The low levels of an electron and 6 charges in a centred trigonal bipyramid

Nucleus 1 (charge 6) is at (0,0,0); nuclei 2–4 (charge 0.25) are at height z = 0, 3 from the z axis, at azimuths 0°, 120° and 240°; nucleus 5 (charge 0.25) is at (0,0,3); nucleus 6 (charge 0.25) is at (0,0,−3). They are held fixed. An electron in ℝ³, at distances r₁, …, r₆ from them, has H = −½Δ − 6/r₁ − 0.25/r₂ − … − 0.25/r₆ in atomic units. Which levels lie below −2, and in what order?

Bounds are rounded outwards (lower ones down, upper ones up). Gaps come from the printed bounds.

The point group D₃h makes the sites within {2–4} and {5,6} equivalent. Its 6 symmetry sectors are named here by a function that belongs to each, about the centroid, (s) being the invariant one and φ the azimuth; (x,y) and (xz) are 2-fold. The second level of (s) is called 2(s). One s orbital on each of the 6 sites spans 3×(s), (x,y) and (z), and the 18 p orbitals span 2×(s), 4×(x,y), 3×(z), 2×(xz) and (sin 3φ).

Charge 6 alone has shells at −18, −9/2 and −2, and the others add −0.417 at its site. First-order perturbation theory within each shell is uncertified, and its states, described in brackets, needn't resemble the true ones. Matched to each sector's levels by rank, it puts 1(s) (1s) near −18.42, 1(z) (2p) near −4.918, 2(s) (2s) near −4.917, 1(x,y) (2p) near −4.916, 3(s) (mostly 3d) near −2.435, 2(x,y) (mostly 3d) near −2.428, 2(z) (3p) near −2.419, 1(xz) (3d) near −2.407, 4(s) (mostly 3s) near −2.406 and 3(x,y) (mostly 3p) near −2.392.

By Birman–Schwinger, the levels below −(2)²/2 are as many as the eigenvalues above 2 of Σ ZᵢPᵢₙ/n, where Zᵢ is site i's charge and Pᵢₙ projects on its shell n of Sturmians (hydrogen orbitals with exponent 2) in the inner product of −½Δ + 2. Past shell N, replacing 1/n by 0 can only lower that count, and by 1/(N+1) only raise it. The larger count is finite once 7.25/(N+1) < 2, from N = 3 on. Interval arithmetic gives these numbers of levels in each sector, and of states in all:
N | (s) | (x,y) | (z) | (xz) | others | states | time
2 | ≥2 | ≥1 | ≥1 | ≥0 | ≥0 | ≥5 | 10 ms
3 | 4 | 3 | 2 | 1 | 0 | 14 | 30 ms
So exactly 14 states, not counting spin, lie below −2.

Moving the exponent from 2 until a count changes encloses each level E.
level | N=4 (0.1 s) | N=8 (0.3 s) | N=14 (6.1 s) | functions | last gap/(−E)
1(s) | [−19.6, −17.9] | [−18.85, −18.00] | [−18.56, −18.22] | 656 | 2%
2(s) | [−5.30, −4.58] | [−5.06, −4.84] | [−4.98, −4.86] | 656 | 2%
3(s) | [−2.63, −2.19] | [−2.484, −2.389] | [−2.449, −2.430] | 656 | 0.8%
4(s) | [−2.59, −2.14] | [−2.448, −2.375] | [−2.433, −2.389] | 656 | 2%
1(x,y) | [−5.29, −4.52] | [−5.00, −4.75] | [−4.930, −4.882] | 1080 | 1%
2(x,y) | [−2.61, −2.19] | [−2.471, −2.371] | [−2.438, −2.418] | 1080 | 0.8%
3(x,y) | [−2.57, −2.12] | [−2.422, −2.321] | [−2.401, −2.373] | 1080 | 1%
1(z) | [−5.29, −4.53] | [−5.00, −4.75] | [−4.933, −4.884] | 579 | 1%
2(z) | [−2.62, −2.20] | [−2.48, −2.34] | [−2.435, −2.397] | 579 | 2%
1(xz) | [−2.57, −2.14] | [−2.424, −2.353] | [−2.4096, −2.4021] | 940 | 0.3%
Of 35 pairs of levels in different sectors, these columns order 19, 19 and 23. N = 14 proves 1(s) < (2(s), 1(z), 1(x,y), not fully ordered) < (3(s), 2(x,y), 2(z), 4(s), 1(xz), 3(x,y), not fully ordered).

The counts are also what Lehmann's method needs. If (H−λ)(H+2) is negative on the span of m independent trial functions of a sector, the top m of its counted levels lie above λ. With Ritz's upper bounds, even-tempered s, p, d and f Gaussians of that symmetry give
1(s) in [−18.41726, −18.41663], 2(s) in [−4.91731, −4.91664], 3(s) in [−2.4378, −2.4364] and 4(s) in [−2.4123, −2.4098] (188 functions, 13 s);
1(x,y) in [−4.91624, −4.91585], 2(x,y) in [−2.4317, −2.4296] and 3(x,y) in [−2.3948, −2.3926] (176 functions, 23 s);
1(z) in [−4.91854, −4.91816] and 2(z) in [−2.4235, −2.4217] (117 functions, 8.7 s);
1(xz) in [−2.4101, −2.4077] (99 functions, 13 s).
Taking the better of each pair of bounds, 1(s) < 1(z) < 2(s) < 1(x,y) < 3(s) < 2(x,y) < 2(z) < 4(s) < 1(xz) < 3(x,y).

The first excitation, to 1(z), costs between 13.4 and 13.5. The first-order estimate wrongly puts 1(xz) below 4(s).

With all lengths times 0.5, N = 14 gives 1(s) in [−18.89, −18.75], 1(z) in [−5.3422, −5.3329], 2(s) in [−5.35, −5.29], 1(x,y) in [−5.3258, −5.3165], 3(s) in [−2.7951, −2.7939], 2(x,y) in [−2.7341, −2.7315], 2(z) in [−2.651, −2.639], 4(s) in [−2.614, −2.570], 1(xz) in [−2.68636, −2.68546] and 3(x,y) in [−2.6109, −2.6010]. So on the way 2(z) crosses 1(xz) and 4(s) crosses 1(xz).